Delsarte–Yudin bounds for 20 axes on ℝP² with the logarithmic repulsion −ln r

N = 20 undirected axes in ℝ³ act as classical particles. Two at an angle θ have the distance r = sin θ. The energy E sums −ln r over all 190 pairs, and E₀ is its minimum.

Bounds are rounded outwards (lower ones down, upper ones up). Gaps come from the printed bounds, and shares of the gap are rounded so that they add up.

With t = cos²θ, a pair has f(t) = −½ ln(1 − t). The zonal polynomials of ℝP² are P₁ = (3t − 1)/2, P₂ = (35t² − 30t + 3)/8, P₃ = (231t³ − 315t² + 105t − 5)/16, P₄ = (6435t⁴ − 12012t³ + 6930t² − 1260t + 35)/128, P₅ = (46189t⁵ − 109395t⁴ + 90090t³ − 30030t² + 3465t − 63)/256, … By the addition theorem, each structure factor S_k = 1 + (1/10) Σ_pairs P_k(t) is a sum of squares. For h = Σ c_k P_k,
E = 200 c₀ − 10 h(1) + Σ_pairs (f − h) + 10 Σ_(k≥1) c_k S_k,
so E₀ ≥ 200 c₀ − 10 h(1) if h ≤ f and c₁, c₂, … ≥ 0.

Where should h touch f? The uniform moments are ⟨t^j⟩ = 1/3, 1/5, 1/7, 1/9, 1/11, … If S₁ to S_m vanished, a particle's 19 partners would have Σ t^j = 20⟨t^j⟩ − 1 = 17/3, 3, 13/7, 11/9, 9/11, … up to j = m. Rule m, the Gauss or Radau quadrature for these sums, puts w partners at each root t of a polynomial. As f's derivatives are nonnegative, its Hermite interpolant there is an h ≤ f. Each has c_k ≥ 0, and proves E₀ ≥ 10 Σ w f. The last column is the rule's own 1 + Σ w P_(m+1)(t), which no real configuration can make negative. All entries are calculated from the unrounded t and w.
m | polynomial | t (w) | f(t) | lower bound | S_(m+1)
1 | 57t − 17 | 0.298 (19) | 0.1771 | 33.64 | −5.7
2 | t(17t − 9) | 0 (8.3), 9/17 (10.7) | 0, 0.3769 | 40.34 | −3.9
3 | 49t² − 36t + 3 | 0.096 (11.92), 0.639 (7.08) | 0.05037, 0.5092 | 42.068 | −2.1
4 | t(63t² − 56t + 9) | 0 (4.74), 0.211 (8.56), 0.678 (5.7) | 0, 0.1183, 0.5670 | 42.420 | 0.53
At m = 5, 231t³ − 189t² + 21t + 1 has a root outside (0, 1). Rule 4 has S₆ = 5.5, S₇ = −1.7, S₈ = 0.47, S₉ = 0.68, S₁₀ = 1.1.

For an explicit h of degree 4, round the nodes to 0, 0.2, 0.2, 0.7, 0.7 (doubled where h is tangent). Calculated unrounded and shown to 5 decimals, f's divided differences are
order 0: 0, 0.11157, 0.11157, 0.60199, 0.60199
order 1: 0.55786, 0.625, 0.98083, 1.66667
order 2: 0.33571, 0.71166, 1.37167
order 3: 0.53708, 1.32003
order 4: 1.11851
h = 0.55786t + 0.33571t(t − 0.2) + 0.53708t(t − 0.2)² + 1.11851t(t − 0.2)²(t − 0.7)
= 0.48088t + 0.4788t² − 0.69329t³ + 1.11851t⁴
= 0.28129 + 0.71597 P₁ + 0.26879 P₂ + 0.0966 P₃ + 0.02225 P₄.
Here f − h = t(t − 0.2)²(t − 0.7)² f⁽⁵⁾(ξ)/120 ≥ 0, h(1) = 1.3849 and E₀ ≥ 42.40.

Rule 4 violates S₇ ≥ 0. Linear programs go further, with h ≤ f proved in interval arithmetic.
degree | k > 4 held at S_k ≈ 0 | nearest shells t (w) with w ≥ 0.01, uncertified | lower bound | next S_k ≤ −0.002 (k ≤ 18) | seconds
7 | 7 | 0.013 (5.58), 0.228 (7.83), 0.681 (5.59) | 42.4333 | S₈ = −1.3 | 0.05
8 | 7, 8 | 0.11 (3.97), 0.266 (5.6), 0.684 (5.47) | 42.4444 | S₉ = −0.48 | 0.05
9 | 7, 8, 9 | 0.157 (5), 0.295 (3.86), 0.684 (5.42) | 42.4472 | S₁₄ = −0.45 | 0.06
14 | 7, 8, 9, 14 | 0.16 (5.02), 0.297 (3.76), 0.684 (5.42) | 42.4473 | S₁₈ = −0.28 | 0.07
18 | 7, 8, 9, 18 | 0.227 (0.09), 0.298 (3.65), 0.684 (5.42) | 42.4473 | – | 0.08

The best of 1000 numerical descents has, numerically, the point group D5d and 4 kinds of site (5 + 5 + 5 + 5), with t from 0 to 0.747. Its verified energy gives 42.4473 ≤ E₀ ≤ 42.5271. Random positions average 58.30, so the correlation energy (the amount that the upper bound saves) is 15.77. Relative to the correlation energy, the gap is 56% at degree 1, 14% at 2, 2.9% at 3, 0.68% at 4, 0.59% at 7, 0.52% at 8, 0.51% at 9, 0.51% at 14 and 0.51% at 18.

Of the remaining gap of 0.0798, Σ (f − h) supplies 46.0% (all shares are uncertified, and from unrounded values). Here the trial's pairs are assigned to the relaxed optimum's nearest shell in t:
r | partners, relaxed | partners, trial | share of gap
0.562 | 5.42 | 5.5 | 44.2%
0.838 | 3.65 | 2.5 | 1.1%
0.879 | 0.088 | 2.5 | under 0.1%
0.915 | 4.98 | 3 | 0.2%
0.991 | 2.28 | 3 | 0.5%
1.000 | 2.57 | 2.5 | under 0.1%
The S_k supply 54.0%, with 10.4% from those that the next table leaves out. Forbidding P_k at degree 18 adds the last column to the relative gap. A 0 means zero within the solvers' tolerance.
k | c_k | relaxed S_k | trial S_k | share of gap | loss
1 | 0.710 | 0 | 7.7×10⁻⁵ | 0.7% | 236%
2 | 0.259 | 0 | 0.0027 | 8.8% | 47%
3 | 0.0888 | 0 | 0.011 | 12.4% | 11%
4 | 0.0199 | 0 | 0.060 | 14.9% | 2.2%
5 | 0 | 0.96 | 1.2 | 0% | 0
6 | 0 | 4.1 | 3.4 | 0% | 0
7 | 0.00267 | 0 | 0.20 | 6.8% | 0.087%

No slack term can exceed the gap, so a ground state has every r ≥ 0.34 (by interval bounds on the last f − h; the trial's least is 0.503) and S₁ ≤ 0.0798/(10c₁) ≤ 0.012.